An image state above a dielectric film in a pressing field

A film of thickness d = 50 and permittivity 1.5 lies on a substrate of permittivity 4.5, so v = 0.05/z + 0.12Σ (−0.1)ⁿ⁻¹/(z + 50n) over n ≥ 1. In atomic units H = −½ d²/dz² + V on the continuum z > 0, with a hard wall at 0 and V = −v + 0.0002z. Enclose E, the lowest level.

Bounds are rounded outwards (lower ones down, upper ones up), and coefficients so as to raise the parabola. Gaps and percentages come from the printed numbers.

Near 0, v ≈ 0.05/z + 0.002287, and far out v ≈ (7/44)/z − (600/121)/z². Since V ≥ −(7/44)/z, the Coulomb level with no nodes, n = 1, gives E ≥ −(7/44)²/(2·1²) = −49/3872. V is concave in z², so it lies below the parabola −0.004262 + 0.00001055z² that touches at z = 18. Its frequency is ω = √0.0000211, so E ≤ −0.004262 + 1.5ω ≤ 0.002629.

The positive function ψ = z (z + 93)^(24.18) exp(−0.311z) has
  Hψ/ψ = V − 0.0483605 + 0.051/z + 7.77998/(z + 93) − 280.2462/(z + 93)².
Interval arithmetic shows that this exceeds 0.00093 everywhere, so by Barta's theorem E does too.
Some values, each from the unrounded v:
z | z·v | V | parabola | Hψ/ψ
0.5 | 0.0511 | −0.102 | −0.00426 | 0.00263
2 | 0.0544 | −0.0268 | −0.00422 | 0.00118
4 | 0.0585 | −0.0138 | −0.00409 | 9.96e-4
8 | 0.0657 | −0.00661 | −0.00359 | 9.57e-4
10 | 0.0690 | −0.00490 | −0.00321 | 9.60e-4
20 | 0.0824 | −1.21e-4 | −4.20e-5 | 9.71e-4
40 | 0.100 | 0.00550 | 0.0126 | 0.00106
80 | 0.119 | 0.0145 | 0.0633 | 0.00240

Temple's E ≥ ⟨H⟩ − variance/(ρ − ⟨H⟩) needs a floor ρ under all but one level. Counting nodes in a staircase below V gives ρ = 0.00726. The trial φ = z (1 + 0.07z)exp(−0.12z) has Hφ = z (0.0061 − 0.000504z)exp(−0.12z) + (V + 0.05/z)φ, so ⟨H⟩ ≈ 0.003673 − 0.005992 + 0.003338 = 0.001019, the first term being kinetic, with variance 4.35e-7. Subtracting 4.35e-7/0.00624 gives E ≥ 0.000949.

Lehmann's and Ritz's bounds from z (1 + (α − 0.05)z)exp(−αz), with a geometric sequence of α chosen afresh in each row. The moments (uncertified) are Ritz's, and the variance is that of the mixture with the highest Temple bound. Gaps are relative to the last ⟨v⟩.
functions | first α | ratio | ⟨z⟩ | ⟨v⟩ | variance | lower | upper | gap/⟨v⟩ | seconds, given the α
1 | 0.12 | – | 16.7 | 0.00599 | 4.4e-7 | 0.000949 | 0.001019 | 0.011 | 0.01
2 | 0.15 | 1.2 | 15.7 | 0.00614 | 9.0e-8 | 0.000965 | 0.000977 | 0.0020 | 0.02
3 | 0.11 | 1.2 | 15.7 | 0.00613 | 5.7e-8 | 0.0009728 | 0.0009744 | 2.6e-4 | 0.02
5 | 0.08 | 1.3 | 15.7 | 0.00613 | 3.4e-9 | 0.00097374 | 0.00097389 | 2.4e-5 | 0.02
8 | 0.09 | 1.2 | 15.7 | 0.00613 | 2.2e-11 | 0.0009738526 | 0.0009738552 | 4.2e-7 | 0.04

So 0.0009738526 ≤ E ≤ 0.0009738552. Half of the variance comes from z < 37 with one function, and from z < 43 with 8. Relative to ⟨v⟩, the earlier lower bounds fall short of the best upper one by 222% (Coulomb) and 0.72% (Barta).

Varying d:
d | parabola | lower | upper
17.5 | 0.0011 | −0.0008936 | −0.0008935
35 | 0.002159 | 0.0004376 | 0.0004377
50 | 0.002629 | 0.0009738 | 0.0009739
70 | 0.003001 | 0.0013871 | 0.0013872
140 | 0.00357 | 0.0019884 | 0.0019885